The ground-state spin of Fe₁₂ as a hexagonal antiprism

All 12 sites are Fe³⁺ (s = 5/2). H = Σ J Sᵢ·Sⱼ over 24 bonds (model values, cm⁻¹):
J = 20 on 1–7, 1–8, 2–8, 2–9, 3–9, 3–10, 4–10, 4–11, 5–11, 5–12, 6–7, 6–12
J = 10 on 1–2, 1–6, 2–3, 3–4, 4–5, 5–6, 7–8, 7–12, 8–9, 9–10, 10–11, 11–12
Without diagonalizing, which total spin from 0 to 30 has the least energy E(S)? M is the total Sᶻ.

Bounds are rounded outwards (lower ones down, upper ones up). Differences and the percentage come from the printed bounds.

Lieb–Mattis fails on the loop 1–2–8–1, with its 3 antiferromagnetic bonds. A best collinear state turns 2, 3, 4, 5, 7 down and frustrates 10 bonds, for an energy −2250 + 2×750 = −750 and |M| = 5. Others tie with it at |M| = 0 and 10.

S(A) sums the spins on the sites A, and a ⊗ b → c gives the sizes of two spins and of their sum. In a coupled state Sᵢ acts as gᵢS(A) (projection theorem), with g = 1 at first. Joining A to B adds the energy K times the product S(A)·S(B), where K = Σ J gᵢgⱼ over the bonds between them:
  Align S(1,4,9,12) to 10: g = 1/4.
  Align S(2,5,7,10) to 10: g = 1/4.
  Align S(3,6,8,11) to 10: g = 1/4.
  S(1,4,9,12) with S(3,6,8,11), 10 ⊗ 10 → 10: product (110 − 110 − 110)/2 = −55, K = 4×10×(1/4)×(1/4) + 4×20×(1/4)×(1/4) = 7.5, energy −412.5; g scales by 1/2 and 1/2.
  S(1,3,4,6,8,9,11,12) with S(2,5,7,10), 10 ⊗ 10 → 0: product (0 − 110 − 110)/2 = −110, K = 8×10×(1/8)×(1/4) + 8×20×(1/8)×(1/4) = 7.5, energy −825.
So min E ≤ −412.5 − 825 = −1237.5, with S = 0. A matrix-product state certifies E(0) ≤ −1328.6. Any sector with a lower bound above that is out.

Split H − 75M into solvable pieces and their symmetry images, whose minima add up to a lower bound. M′ is a piece's own M:
  5 S(1,2,8)² − 25M′ is least at spin 3/2: 5×3.75 − 25×(3/2) = −18.75 [12 images]
Bonds in several pieces get their full J: 2×10 = 20 on 1–7 (and bonds equivalent by symmetry). The pieces' fields total 3×25 = 75 on every site. Subtract the squares' s(s+1) terms, 1575. The sum is −12×18.75 − 1575 = −1800, so at M = S, E(S) ≥ −1800 + 75S. That reaches −1328.6 at S ≈ 6.29, and excludes S ≥ 7.

A moment bound minimizes ⟨H⟩ requiring only ⟨O†O⟩ ≥ 0 for spin polynomials O of a given degree (at degree 3, scalars and vectors on connected sites), and that S² acts as S(S+1) in the moments used. Optimality adds two facts about a sector's lowest state: ⟨[H, Sᵢ·Sⱼ×Sₖ]⟩ = 0, and ⟨[O, [H, O]]⟩ ≥ 0 for O = Σ c Sᵢ·Sⱼ. Certified bounds on E(S) (costs are for S = 0), with a dash where one wasn't run:
S | multiplets | degree 1 (6 moments, <0.1 s) ≥ | degree 2 (126, 0.1 s) ≥ | + optimality (126, 0.2 s) ≥ | + degree 3 (800, 2 s) ≥ | trial ≤
0 | 1,949,156 | −1575.1 | −1350.7 | −1347.2 | −1333.5 | −1328.6
1 | 5,696,691 | −1567.6 | −1343.3 | −1340.1 | −1326.5 | −1320.8
2 | 9,010,561 | −1552.6 | −1328.2 | – | – | –
3 | 1.2×10⁷ | −1530.1 | −1305.5 | – | – | –
4 | 1.3×10⁷ | −1500.1 | −1275.2 | – | – | –
5 | 1.4×10⁷ | −1462.6 | −1237.1 | – | – | –
6 | 1.5×10⁷ | −1417.6 | −1191.3 | – | – | –
The spins not listed are already excluded.

Degree 1 removes none; degree 2 removes S = 2 to 6; optimality removes none; degree 3 removes S = 1. E(0) is enclosed to 4.9 cm⁻¹ (0.37% of 1328.6). So the ground state has S = 0. The lowest level of another spin lies between −1328.2 + 1328.6 = 0.4 and −1320.8 + 1333.5 = 12.7 cm⁻¹ higher.

Uncertified, symmetrized ⟨Sᵢ·Sⱼ⟩ at S = 0 in the last relaxation (trial state in brackets), for one bond of each symmetry class: −2.92 (−2.99) on 1–2, −4.09 (−4.04) on 1–7.